Proving the ground-state spin of the complete graph on 6 sites as a hopping varies

The six sites have one orbital each, and the 15 bonds are 1–2–3–4–5–6, 1–3, 1–4, 1–5, 1–6, 2–4, 2–5, 2–6, 3–5, 3–6 and 4–6. The Hamiltonian is H = −t Σ hᵢⱼ + U Σ nᵢ↑nᵢ↓, where hᵢⱼ = Σσ (c†ᵢσ cⱼσ + h.c.) hops along a bond. Here t = 1 and U = 8, so energies are in units of t.

Let H(λ) be this Hamiltonian with the hopping on 2–3, 2–4, 2–5, 2–6, 3–4, 3–5 and 3–6 multiplied by λ. E(S) is the finite model's lowest energy with six electrons and total spin S. Which spin is lowest at each point of 0.4 ≤ λ ≤ 1?

Lower bounds are rounded down, intervals where the spin is proved are rounded inwards, and those that contain a crossing outwards. Percentages come from the printed intervals.

Values on a grid prove nothing in between, but each E is a minimum of functions linear in λ, and so is concave. It therefore lies above the chord through any two lower bounds, between their points, and below the straight line ⟨H(λ)⟩ of any one trial state, whose slope is that state's hopping energy on the scaled bonds per unit λ. The lower bounds below come from verified Cholesky factorizations (the numbers of multiplets are 175 for S = 0 and 189 for S = 1; 0.2 s in all), and the lines from the lowest state at each point, rounded upwards.

λ | E(0) ≥ | line above E(0) | E(1) ≥ | line above E(1) | other spins ≥
0.4 | −1.7629 | −1.547 − 0.5394λ | −1.8554 | −1.7522 − 0.2578λ | −1.4953
0.6 | −1.9116 | −1.343 − 0.9474λ | −1.9307 | −1.6337 − 0.4947λ | −1.5383
0.65 | −1.9615 | −1.2798 − 1.0486λ | −1.9569 | −1.5968 − 0.5537λ | −1.5513
1 | −2.4493 | −0.7071 − 1.742λ | −2.2222 | −0.2381 − 1.9839λ | −1.6696

The lines above E(0) from λ = 0.65 and 1 meet at λ ≈ 0.82593, at a height of −2.1459. The nearest rival chord, under E(1), is at −2.0903 there and clears both ends too, so S = 0 on that whole interval. Between λ = 0.6 and 0.65, the chord under E(0) minus the line −1.6337 − 0.4947λ above E(1) goes from 0.01892 to −0.006245, which gives S = 1 from 0.6 up to 0.637. Between λ = 0.65 and 0.6, the chord under E(1) minus the line −1.2798 − 1.0486λ above E(0) goes from 0.00449 to −0.02174, which gives S = 0 from 0.65 down to 0.6415. The points were chosen one at a time, each near the middle of a long stretch that was still open. Using every interval's chords and the lines from its two ends, they decide this much:

point added | proved | share of the range left open
0.4 and 1 | S = 1 on (0.4, 0.504); S = 0 on (0.8, 1) | 49%
0.6 | S = 1 on (0.4, 0.622); S = 0 on (0.689, 1) | 11%
0.65 | S = 1 on (0.4, 0.6392); S = 0 on (0.6415, 1) | 0.38%

The triplet and the singlet cross somewhere in 0.6392 ≤ λ ≤ 0.6415. At λ = 0.65 their lines' slopes are −0.5537 and −1.0486, so raising λ favours the singlet.